Kambe's coupling scheme for a Heisenberg magnet on a graph of five sites and seven bonds

Site i has spin sᵢ and spin vector Sᵢ (ħ = 1). Find the lowest eigenvalue E₀, and the fields h at which the magnetization jumps when −hΣᵢ Sᵢᶻ is added, for
  (a) H = 3S₁·S₄ + 3S₁·S₅ + 3S₂·S₄ + 3S₂·S₅ + 3S₃·S₄ + 3S₃·S₅ + S₄·S₅, with spin 3/2 on sites 1, 2 and 3; 1 on sites 4 and 5
  (b) H = 3S₁·S₄ + 3S₁·S₅ + 3S₂·S₄ + 3S₂·S₅ + 3S₃·S₄ + 3S₃·S₅ − S₄·S₅, with all spins 1
  (c) H = S₁·S₄ + S₁·S₅ + S₂·S₄ + S₂·S₅ + S₃·S₄ + S₃·S₅ − 2S₄·S₅, with all spins 1/2

(a) Let A = S₂ + S₃, B = S₁ + A, C = S₄ + S₅, S = B + C. Then
  H = S₄·S₅ + 3B·C = −(3/2)B² − C² + (3/2)S² − 2.
These squares commute, a group of spin p has the square p(p + 1), and only the triangle rule ties their spins. For each spin of each group, keep the least sum of the terms within it, with the spins of its two parts that reach it:
  For A, spin 0 gives 0; 1 gives 0; 2 gives 0; 3 gives 0
  For B, spin 1/2 from (3/2, 1) gives −9/8; 3/2 from (3/2, 0) gives −45/8; 5/2 from (3/2, 1) gives −105/8; 7/2 from (3/2, 2) gives −189/8; 9/2 from (3/2, 3) gives −297/8
  For C, spin 0 gives 0; 1 gives −2; 2 gives −6
  For S, spin 1/2 from (5/2, 2) gives −105/8 − 6 + 9/8 = −18; 3/2 from (7/2, 2) gives −189/8 − 6 + 45/8 = −24; 5/2 from (9/2, 2) gives −297/8 − 6 + 105/8 = −30; 7/2 from (9/2, 2) gives −297/8 − 6 + 189/8 = −39/2; 9/2 from (9/2, 2) gives −297/8 − 6 + 297/8 = −6; 11/2 from (9/2, 2) gives −297/8 − 6 + 429/8 = 21/2; 13/2 from (9/2, 2) gives −297/8 − 6 + 585/8 = 30

So E₀ = −30 − 2 = −32, at total spin 5/2. Minimizing each square separately would give −44, 38% too low. The slopes of the lower convex hull of the last line are the fields: the magnetization jumps to 7/2 at h = 21/2, to 9/2 at h = 27/2, to 11/2 at h = 33/2 and to 13/2 at h = 39/2.

(b) With the same groups,
  H = −S₄·S₅ + 3B·C = −(3/2)B² − 2C² + (3/2)S² + 2.
The least partial sums are
  For A, spin 0 gives 0; 1 gives 0; 2 gives 0
  For B, spin 0 from (1, 1) gives 0; 1 from (1, 0) gives −3; 2 from (1, 1) gives −9; 3 from (1, 2) gives −18
  For C, spin 0 gives 0; 1 gives −4; 2 gives −12
  For S, spin 0 from (2, 2) gives −9 − 12 = −21; 1 from (3, 2) gives −18 − 12 + 3 = −27; 2 from (3, 2) gives −18 − 12 + 9 = −21; 3 from (3, 2) gives −18 − 12 + 18 = −12; 4 from (3, 2) gives −18 − 12 + 30 = 0; 5 from (3, 2) gives −18 − 12 + 45 = 15

So E₀ = −27 + 2 = −25, at total spin 1. Minimizing each square separately would give −28, 12% too low. The magnetization jumps to 2 at h = 6, to 3 at h = 9, to 4 at h = 12 and to 5 at h = 15.

(c) With the same groups,
  H = −2S₄·S₅ + B·C = −(1/2)B² − (3/2)C² + (1/2)S² + 3/2.
The least partial sums are
  For A, spin 0 gives 0; 1 gives 0
  For B, spin 1/2 from (1/2, 0) gives −3/8; 3/2 from (1/2, 1) gives −15/8
  For C, spin 0 gives 0; 1 gives −3
  For S, spin 1/2 from (3/2, 1) gives −15/8 − 3 + 3/8 = −9/2; 3/2 from (3/2, 1) gives −15/8 − 3 + 15/8 = −3; 5/2 from (3/2, 1) gives −15/8 − 3 + 35/8 = −1/2

So E₀ = −9/2 + 3/2 = −3, at total spin 1/2. Every square is at its own optimum. The magnetization jumps to 3/2 at h = 3/2 and to 5/2 at h = 5/2.